Building a superpotential for a Coulomb-plus-two-thirds-power potential for strangeonium, one function at a time

In the continuum in three dimensions, H = −2∇² + V(r), in GeV and GeV⁻¹, for two quarks of mass 0.5, with V(r) = −0.4/r + 0.4r^(2/3). Bound the lowest level E with ℓ = 0 and with ℓ = 1 by factorizing H. Errors are relative to the kinetic energy.

Bounds are rounded outwards (lower ones down, upper ones up). Errors come from the printed numbers, unless stated otherwise.

For ℓ = 0 and any φ(r), let A = d/dr − 1/r + φ. On reduced radial functions H = 2A†A + L, where L = V + 2(φ′ + 2φ/r − φ²), so E ≥ inf L (Barta), as A†A ≥ 0. If the solution of Au = 0 has a finite norm and energy, it gives the upper bound ⟨L⟩. Maximizing inf L is a convex problem. Of 28 candidate terms, each step adds the one that does best and can be rounded and proved in interval arithmetic, with near ties going to the shorter formula. A few of the others, picked by rank, are compared with it, using unrounded and uncertified optima. The tables give each step's bounds, L at a few radii, and the time to round and prove the lower bound. Errors are measured from the middle of the node count's interval.

1. Alone, a constant leaves an error of 43%. Using 1/(10 + r) instead would make it 1.4 times as large, and using e^(−0.1r) instead would make it 1.5 times as large. With φ = 0.4, L = 1.2/r − 0.32 + 0.4r^(2/3) ≥ 0.896, tightest at r ≈ 2.5. Here u = r exp(−0.4r).
2. Adding 1/(10 + r) removes 97% of the error. That gain would be 99% as large with e^(−0.2r), 94% with r e^(−0.01r²) and under 1% with 1/r. With φ = 1.34 − 12.04/(10 + r), L = 4.96/r − 3.5912 + 0.4r^(2/3) − 48.16/(r(10 + r)) + 64.5344/(10 + r) − 265.8432/(10 + r)² ≥ 1.0485, tightest at r ≈ 1.8 and 5.3. Here u = r (10 + r)^(12.04) exp(−1.34r).
3. Adding r/(4 + r²) removes 85% of the error. That gain would be 85% as large with r/√(1 + r²), 58% with r e^(−r²) and under 1% with 1/r. With φ = 1.3538 − 12.437/(10 + r) + 0.0627r/(4 + r²), L = 5.0152/r − 3.66554888 + 0.4r^(2/3) − 49.748/(r(10 + r)) + 67.3488424/(10 + r) + 0.3762/(4 + r²) − 0.33953304r/(4 + r²) − 284.483938/(10 + r)² + 3.1191996r/((10 + r)(4 + r²)) − 0.25866258r²/(4 + r²)² ≥ 1.0519, tightest at r ≈ 0.75, 2.2 and 4.9.

A validated node count gives 1.05250478 < E < 1.05250479, with a kinetic energy near 0.367.
step | lower | error | upper | error | L(0.5) | L(1.7) | L(3) | L(4.8) | L(8) | time
1 | 0.896 | 43% | 1.092 | 11% | 2.332 | 0.956 | 0.912 | 1.068 | 1.430 | 5 ms
2 | 1.0485 | 1.1% | 1.052547 | 0.012% | 1.1423 | 1.0486 | 1.0504 | 1.0492 | 1.0591 | 20 ms
3 | 1.0519 | 0.16% | 1.0525086 | 0.0010% | 1.05479 | 1.05215 | 1.05215 | 1.05193 | 1.06184 | 80 ms

Refitting without one term multiplies the final unrounded error by 380 (a constant), 200 (1/(10 + r)) and 6.5 (r/(4 + r²)). At step 3 the dual optimum (uncertified), the lowest-energy distribution that these terms can't rule out, puts probabilities 0.078, 0.496 and 0.426 at r ≈ 0.738, 2.24 and 4.83. Its ⟨r⟩ ≈ 3.23 and ⟨V⟩ ≈ 0.686 compare with the true 3.23 and 0.686.

For ℓ = 1, L = V + 2(φ′ + 4φ/r − φ²).

1. Alone, a constant leaves an error of 26%. Using 1/(20 + r) instead would make it 1.3 times as large, and using e^(−0.05r) instead would make it 1.4 times as large. With φ = 0.45, L = 3.2/r − 0.405 + 0.4r^(2/3) ≥ 1.396, tightest at r ≈ 4.4. Here u = r² exp(−0.45r).
2. Adding e^(−0.1r) removes 98% of the error. That gain would be 99.9% as large with r e^(−0.05r). With φ = 1 − 0.888e^(−0.1r), L = 7.6/r − 2 + 0.4r^(2/3) − 7.104e^(−0.1r)/r + 3.7296e^(−0.1r) − 1.577088e^(−0.2r) ≥ 1.5081, tightest at r ≈ 3.3 and 7.7. Here u = r² exp(−r − 8.88e^(−0.1r)).
3. Adding r/√(4 + r²) removes 71% of the error. That gain would be 86% as large with r e^(−0.25r²). With φ = 0.92 − 0.861e^(−0.1r) + 0.06663r/√(4 + r²), L = 6.96/r − 1.6928 + 0.4r^(2/3) − 6.888e^(−0.1r)/r + 3.34068e^(−0.1r) − 1.482642e^(−0.2r) + 0.6663/√(4 + r²) − 0.2451984r/√(4 + r²) + 0.22947372r e^(−0.1r)/√(4 + r²) − 0.0088791138r²/(4 + r²) − 0.13326r²/(4 + r²)^(3/2) ≥ 1.50995, tightest at r ≈ 2.9 and 6.5.

A validated node count gives 1.5106996 < E < 1.5106997, with a kinetic energy near 0.435.
step | lower | error | upper | error | L(1) | L(3.2) | L(4.9) | L(7) | L(10) | time
1 | 1.396 | 26% | 1.543 | 7.4% | 3.195 | 1.464 | 1.402 | 1.516 | 1.772 | 6 ms
2 | 1.5081 | 0.60% | 1.510730 | 0.0070% | 1.6555 | 1.5082 | 1.5097 | 1.5086 | 1.5139 | 20 ms
3 | 1.50995 | 0.17% | 1.510711 | 0.0026% | 1.51105 | 1.50999 | 1.51037 | 1.51008 | 1.5213 | 50 ms

At step 3 the dual optimum (uncertified), the lowest-energy distribution that these terms can't rule out, puts probabilities 0.005, 0.368 and 0.627 at r ≈ 0.856, 2.98 and 6.37. Its ⟨r⟩ ≈ 5.09 and ⟨V⟩ ≈ 1.08 compare with the true 5.10 and 1.08.

These factorizations alone put the excitation energy between 0.4574 and 0.4589.